Two strictly correlated dipoles in a dome-shaped dot with a dome-shaped core

In the continuous plane, two dipoles have a density ρ that is the sum of a part ∝ (1 − r²/4) for r < 2, holding 1, and a part ∝ (1 − r²/36)³ for r < 6, holding 1. Pairs at distance d repel with w = 1/d³. V is the least mean repulsion of any plan, a joint distribution of the two positions with density ρ.

Bounds on the repulsion are rounded outwards (lower ones down, upper ones up). Gaps come from the printed numbers.

The distance is at most r₁ + r₂, with equality on opposite sides of the centre. Its mean is therefore at most ∫rρ = 1·(16/15) + 1·(256/105) = 368/105, and as w is falling and convex, V ≥ w(∫rρ) ≥ 0.0232. Convexity also makes it best to match small radii with large ones, since swapping partners brings two distances closer together whenever one pair has both larger radii. With N(r) the mean number within r, the optimal plan has N(r₁) = t and N(r₂) = 2 − t, for t uniform in (0, 1). The two radii meet at r = 1.46.

To bound its energy, cut t into K equal slices. Since w is convex, a pair's mean repulsion in a slice is at least w at its mean distance (Jensen), and at most the chord of w there, drawn across all distances that the positions' ranges allow (w at the least, if they are unbounded). For K = 5, with the chords from unrounded radii:
t | inner radius | outer radius | mean distance | repulsion ≥ | ≤
0 to 0.2 | 0 to 0.583 | 3.45 to 6.00 | 0.386 + 4.07 | 0.0113 | 0.0177
0.2 to 0.4 | 0.583 to 0.843 | 2.71 to 3.45 | 0.7187 + 3.067 | 0.0184 | 0.0205
0.4 to 0.6 | 0.843 to 1.06 | 2.08 to 2.71 | 0.9523 + 2.394 | 0.0266 | 0.0294
0.6 to 0.8 | 1.06 to 1.26 | 1.69 to 2.08 | 1.159 + 1.850 | 0.0367 | 0.0388
0.8 to 1 | 1.26 to 1.46 | 1.46 to 1.69 | 1.3592 + 1.5722 | 0.0396 | 0.0410

Averaging over the slices, with the last upper bound standing for V in gap/V:
K | V ≥ | V ≤ | gap/V | time
1 | 0.0232 | 0.2121 | 707% | <0.01 s
2 | 0.0259 | 0.0485 | 85% | <0.01 s
5 | 0.02652 | 0.02948 | 11% | <0.01 s
20 | 0.026709 | 0.026901 | 0.72% | 0.02 s
100 | 0.0267211 | 0.0267303 | 0.034% | 0.08 s
500 | 0.02672176 | 0.02672227 | 0.0019% | 0.4 s

The dual certificate is the Kantorovich potential u, with u′(r) = w′(r + f), where f is the partner's radius, and u(∞) = 0. Then u(r₁) + u(r₂) − w(d) is greatest on the plan, where it equals 0.0970, so V = ∫ρu − 0.0970. Uncertified values:
r | N(r) | f | w(r + f) | u(r) | u(f)
0.13 | 0.010 | 4.95 | 0.0076 | 0.0966 | 0.0081
0.29 | 0.051 | 4.35 | 0.0100 | 0.0957 | 0.0114
0.5 | 0.149 | 3.69 | 0.0136 | 0.0940 | 0.0166
0.72 | 0.299 | 3.06 | 0.0185 | 0.0914 | 0.0241
0.9 | 0.451 | 2.55 | 0.0244 | 0.0882 | 0.0332
1.1 | 0.641 | 1.95 | 0.0352 | 0.0828 | 0.0494
1.2 | 0.741 | 1.771 | 0.0381 | 0.0791 | 0.0561
1.4 | 0.941 | 1.5253 | 0.0399 | 0.0711 | 0.0659
1.5 | 1.036 | 1.424 | 0.0400 | 0.0670 | 0.0701
1.8 | 1.278 | 1.18 | 0.0378 | 0.0550 | 0.0798
2.7 | 1.595 | 0.848 | 0.0224 | 0.0302 | 0.0892
3.7 | 1.853 | 0.498 | 0.0135 | 0.0165 | 0.0940